Sobolev-type inequalities for a quadratic-plus-quartic potential in three dimensions

(a) A particle in three dimensions has H = −∇² + V with V = r⁴ + r²/4 (ħ²/2m = 1). E₀ is its lowest energy. Bound E₀ from below by integrals over the classically allowed region.
(b) As in (a), with V = r⁴ + 9r².

Bounds are rounded outwards (lower ones down, upper ones up), and integrals are rounded up. Gaps and percentages come from the rounded numbers as printed.

(a) The ground state has no node, so work among radial states. Here ∇²ψ = ψ″ + 2ψ′/r, with weight r².

On the line, a well −v binds with energy at most κ², where κ^(2p − 1) = Cₚ∫vᵖ, C₁ = 1/2, C₂ = 3/16 and C₃ = 5/36 (Keller's sharp form of Sobolev's inequality). In the variable ln r, H ≥ μ says that the well r²(μ − V) binds with κ ≤ 1/2. V increases, so for μ = V(R) it is enough that Cₚ∫r^(2p − 1)(μ − V)ᵖ dr over (0, R) is at most (1/2)^(2p − 1).

With r = Rs, μ − V = a(1 − s⁴) + b(1 − s²), where a = R⁴ and b = R²/4. Let Iₚ = ∫r^(2p − 1)(μ − V)ᵖ over (0, R).

I₁ = R²(a/3 + b/4) = R⁶/3 + R⁴/16. At R = 1.15, with each term rounded up, that is at most 0.7711 + 0.1094 = 0.8805, within the allowed 1, so E₀ ≥ 1.15⁴ + (1/4)·1.15² > 2.07.

I₂ = R⁴(a²/12 + 7ab/60 + b²/24) = R¹²/12 + 7R¹⁰/240 + R⁸/384. At R = 1.15, with each term rounded up, that is at most 0.4459 + 0.118 + 0.008 = 0.5719, within the allowed 2/3, so E₀ ≥ 1.15⁴ + (1/4)·1.15² > 2.07.

I₃ = R⁶(8a³/315 + 29a²b/560 + ab²/28 + b³/120) = 8R¹⁸/315 + 29R¹⁶/2240 + R¹⁴/448 + R¹²/7680. At R = 1.1, with each term rounded up, that is at most 0.1413 + 0.0595 + 0.0085 + 0.0005 = 0.2098, within the allowed 9/40, so E₀ ≥ 1.1⁴ + (1/4)·1.1² = 8833/5000 > 1.76.

Upper bound. The mean energy of any trial state is at least E₀. The state ψ = e^(−ar²/2) has ⟨rⁿ⁺²⟩/⟨rⁿ⟩ = (n + 3)/(2a), and kinetic energy 3a/2. So ⟨H⟩ = 3a/2 + 15/(4a²) + 3/(8a), which has a minimum near a = 1.76, and a = 5/3 gives E₀ ≤ 5/2 + 27/20 + 9/40 = 163/40 < 4.08.

So 2.07 ≤ E₀ ≤ 4.08, a gap of 50% of the zero-point energy. Numerically (uncertified) E₀ ≈ 4.022. On the same scale the lower bounds 2.07, 2.07 and 1.76 miss it by 49%, 49% and 56%, and the upper by 1.4%.

(b) With r = Rs, μ − V = a(1 − s⁴) + b(1 − s²), where a = R⁴ and b = 9R².

I₁ = R²(a/3 + b/4) = R⁶/3 + 9R⁴/4. At R = 0.79, with each term rounded up, that is at most 0.0811 + 0.8764 = 0.9575, within the allowed 1, so E₀ ≥ 0.79⁴ + 9·0.79² > 6.006.

I₂ = R⁴(a²/12 + 7ab/60 + b²/24) = R¹²/12 + 21R¹⁰/20 + 27R⁸/8. At R = 0.79, with each term rounded up, that is at most 0.005 + 0.0995 + 0.5121 = 0.6166, within the allowed 2/3, so E₀ ≥ 0.79⁴ + 9·0.79² > 6.006.

I₃ = R⁶(8a³/315 + 29a²b/560 + ab²/28 + b³/120) = 8R¹⁸/315 + 261R¹⁶/560 + 81R¹⁴/28 + 243R¹²/40. At R = 0.74, with each term rounded up, that is at most 0.0002 + 0.0038 + 0.0428 + 0.1639 = 0.2107, within the allowed 9/40, so E₀ ≥ 0.74⁴ + 9·0.74² > 5.228.

Upper bound. The state ψ = e^(−ar²/2) has ⟨rⁿ⁺²⟩/⟨rⁿ⟩ = (n + 3)/(2a), and kinetic energy 3a/2. So ⟨H⟩ = 3a/2 + 15/(4a²) + 27/(2a), which has a minimum near a = 3.25, and a = 3 gives E₀ ≤ 9/2 + 5/12 + 9/2 = 113/12 < 9.417.

So 6.006 ≤ E₀ ≤ 9.417, a gap of 36% of the zero-point energy. Numerically (uncertified) E₀ ≈ 9.3814. On the same scale the lower bounds 6.006, 6.006 and 5.228 miss it by 36%, 36% and 44%, and the upper by 0.38%.